Band bottom of a simple cubic array of antidots with space group Pm3̄m

A particle in the infinite continuum has H = −∇²/(4π²) + V. The cell is spanned by perpendicular vectors of length 1. With centres in fractional coordinates, V = 0.4 in a ball of radius 0.33 centred at (0, 0, 0); V = 0.2 in a ball of radius 0.23 centred at (1/2, 1/2, 1/2); and V = 0 elsewhere. Bound its least energy E₀.

Bounds are rounded outwards (lower ones down, upper ones up), and each term in a sum's upper bound is rounded up. Percentage widths come from the printed numbers.

The balls fill f = (4π/3)×0.33³ ≈ 0.150533 and (4π/3)×0.23³ ≈ 0.050965 of the cell. So ⟨V⟩ ≈ 0.070406, its variance is σ² ≈ 0.021167, and 0 ≤ E₀ ≤ 0.07041. Wave vectors are listed in the reciprocal basis, so exp(2πi G·r) is periodic for integers G = (h, j, l), and |G|² = h² + j² + l². The ground state is periodic, and every wave but the constant has kinetic energy t = |G|² ≥ 1. Temple's bound is ⟨V⟩ − σ²/(1 − ⟨V⟩) ≥ 0.0476. Capping all those t at 1 lowers H to 1 + V minus the projector on the constant. So E is a lower bound if 1 + V − E is positive, with harmonic mean at least 1. At E = 0.05361 that mean is 1/(0.150533/1.34639 + 0.050965/1.14639 + 0.798502/0.94639) ≈ 1.000004.

The Fourier coefficients are V(G) = Σ V f F S, where F = 3(sin x − x cos x)/x³ at x = 2π|G| × radius, and S is the mean of exp(−2πi G·r) over the centres. Let w sum |V(G)|² over a set of equivalent G, so that by Parseval the w total σ². Off the constant, H ≥ t, so by the Schur complement any E below 1 with Σ w/(t − E) ≤ ⟨V⟩ − E is a lower bound. Try E = 0.05891, with F and w calculated from unrounded values:

G | count | t | x | F | S | w | w/(t − 0.05891) ≤
(1, 0, 0) | 6 | 1 | 2.07, 1.45 | 0.631, 0.806 | 1, −1 | 0.005322 | 0.005656
(1, 1, 0) | 12 | 2 | 2.93, 2.04 | 0.366, 0.640 | 1, 1 | 0.009790 | 0.005044
(1, 1, 1) | 8 | 3 | 3.59, 2.50 | 0.181, 0.499 | 1, −1 | 0.000273 | 0.000093
(2, 0, 0) | 6 | 4 | 4.15, 2.89 | 0.058, 0.379 | 1, 1 | 0.000324 | 0.000083
(2, 1, 0) | 24 | 5 | 4.64, 3.23 | −0.019, 0.278 | 1, −1 | 0.000385 | 0.000078
(2, 1, 1) | 24 | 6 | 5.08, 3.54 | −0.063, 0.194 | 1, 1 | 7.90×10⁻⁵ | 0.000014
(2, 2, 0) | 12 | 8 | 5.86, 4.09 | −0.086, 0.069 | 1, 1 | 0.000238 | 0.000030
(3, 0, 0) | 6 | 9 | 6.22, 4.34 | −0.078, 0.025 | 1, −1 | 0.000147 | 0.000017
(2, 2, 1) | 24 | 9 | 6.22, 4.34 | −0.078, 0.025 | 1, −1 | 0.000590 | 0.000066

The remaining 0.00402, or 19% of σ², has t ≥ 10 and adds at most 0.000405. The total, 0.011486, is under ⟨V⟩ − E ≥ 0.011496, so E₀ ≥ 0.05891, which beats 0.05361.

Now keep all waves below t = Λ, and write [g] for a function's matrix in them. Schur's bound subtracts ([V²] − [V]²)/(Λ − E) from [V]. Capping the kinetic energy at Λ replaces [V] by [1/(Λ + V − E)]⁻¹ − Λ + E, since a positive g is at least [1/g]⁻¹. Either way, E is a lower bound if t plus that matrix has no eigenvalue below E.

waves | Λ | Ritz (upper) | Schur | capped | width/(⟨V⟩ − E₀) | time
1 | 1 | 0.071 | 0.048 | 0.053 | 196% | 4 ms
19 | 3 | 0.0617 | 0.0598 | 0.0599 | 20% | 5 ms
57 | 6 | 0.06142 | 0.06067 | 0.06070 | 7.8% | 11 ms
147 | 11 | 0.06128 | 0.06098 | 0.06099 | 3.2% | 34 ms
389 | 21 | 0.06123 | 0.06111 | 0.06111 | 1.3% | 0.3 s
1021 | 40 | 0.061204 | 0.061160 | 0.061160 | 0.48% | 3.0 s

So 0.061160 ≤ E₀ ≤ 0.061204. The table's percentages take ⟨V⟩ − E₀ as 0.009202. From 147 waves on, the width falls about as Λ^−1.5. The Ritz state has kinetic energy 0.0079, and 11% and 5.3% of its weight in the two sets of balls, which fill 15% and 5.1%.

Second-order perturbation theory has Σw/t ≈ 0.005322 + 0.004895 + 0.000091 + 0.000081 + 0.000077 + 0.000013 + 0.000030 + 0.000016 + 0.000066, plus at most 0.000402. Its energy, in [0.05941, 0.05982], is provably too low.

At other strengths:

V scaled by | ⟨V⟩ | capped, one wave | E₀ from 389 waves
−1 | −0.07041 | −0.09767 | [−0.08320, −0.08303]
0.25 | 0.01760 | 0.01635 | [0.016951, 0.016960]
1 | 0.07041 | 0.05361 | [0.06111, 0.06123]
4 | 0.28162 | 0.12146 | [0.1781, 0.1795]